Ground-state energy of a 2:1:1 mixture of parallel dipoles with Z = 1, 4 and 6 in 2 dimensions

Classical parallel dipoles of the species P, Q and R, with moments Z = 1, 4 and 6, fill a plane in the proportions 2:1:1. The pair energy is Z_i Z_j/r³. The dipoles are normal to the plane, and there is one per unit area on average. Bound E₀, the infimum of the energy per formula unit P₂QR over all periodic arrangements, with any cell.

Bounds are rounded outwards (lower ones down, upper ones up). Gaps and other differences come from the printed bounds.

Write 1/r³ = (2/√π) ∫ √τ exp(−τr²) dτ. Each Gaussian is nonnegative and so is its transform, so it contributes at least the larger of 0 and ½[36π/τ − 54], from the mean density and ΣZ² = 54. They cross at τ = (2/3)π. Integrating gives Onsager's smearing bound, E₀ ≥ (4π/3) × 54 × (2/3)^(3/2) ≥ 123.1.

A crystal with the energy ε per particle at density 1 has ερ^(3/2) at density ρ. Coexisting crystals at equal pressure then have the mean energy ⟨ε^(2/5)⟩^(5/2), so the table gives ε^(2/5). It has the pure crystals and the best compounds tried (overall or for this composition), whose free parameters are tuned within a range.
formula | structure type | if unmixed | change | value, at most
P | triangular | – | – | 1.816362
Q | triangular | – | – | 5.506180
R | triangular | – | – | 7.615937
PR | checkerboard | 4.716150 | −0.049 | 4.667348
P₂Q | double rows (b/a = 2.58) | 3.046301 | −0.027 | 3.019092
P₂Q | centred honeycomb | 3.046301 | −0.022 | 3.024315
P₂R | double rows (b/a = 2.54) | 3.749554 | −0.055 | 3.694298
P₂R | centred honeycomb | 3.749554 | −0.046 | 3.703665
P₄Q | squares in squares | 2.554326 | −0.023 | 2.531589
P₄R | squares in squares | 2.976277 | −0.046 | 2.930736
The lowest combination with the right composition is Q + P₂R, with E ≤ 140.109. Here P₂R is c2mm with a = 1.450 and b/a = 2.542, P at (0, 0.29), R at (0, 0).

More generally, replace each pair energy by a smooth h_ij(r) that is no larger. If the matrix of Fourier transforms ĥ_ij(k) is positive semidefinite, the sum of h over all pairs and self-pairs is a sum of squares over k, so keeping k = 0 alone gives E₀ ≥ [Σ n_i n_j ĥ_ij(0)/4 − Σ n_i h_ii(0)]/2, where n = 2, 1, 1. A semidefinite program takes h_ij as a Gaussian-smoothed pair energy plus a polynomial in r² times a Gaussian, and interval arithmetic verifies it. Its dual is the relaxed optimum, a set of neighbour shells (uncertified, and counted only above 0.02 neighbours) that no crystal need have. The table has the nearest shell of the pairs with R. Gaps are relative to the size of the upper bound.
method | R around P | R around Q | R around R | lower bound | gap | seconds (per Gaussian width)
Gaussians | – | – | – | 123.1 | 12% | –
degree 3 | 2.6 at 1.09 | 3.33 at 1.39 | – | 139.250 | 0.61% | 0.7
degree 7 | 2.77 at 1.07 | 0.81 at 1.34 | 1.91 at 1.47 | 139.861 | 0.18% | 1.3
degree 15 | 2.34 at 1.07 | 2.89 at 1.34 | 0.23 at 1.45 | 139.919 | 0.14% | 2.2
degree 25 | 2.34 at 1.07 | 2.86 at 1.34 | 0.25 at 1.45 | 139.920 | 0.13% | 6.4
So 139.920 ≤ E₀ ≤ 140.109. For comparison, Q has 6 Q around Q at 1.24; P₂R has 2 P around P at 0.78, 3 R around P at 1.06–1.07 and 2 R around R at 1.45.

Do the species mix? For one species with Z = 1 at density 1, the same method proves an energy ε of at least 4.4463725 per particle. By scaling, a fully separated state, whatever its crystals, has E ≥ 4[Σ n (Z²ε)^(2/5)/4]^(5/2) ≥ 143.635, and the pure crystals above give E ≤ 143.636. The combination above is lower, so mixing saves between 3.526 and 3.716 per formula unit.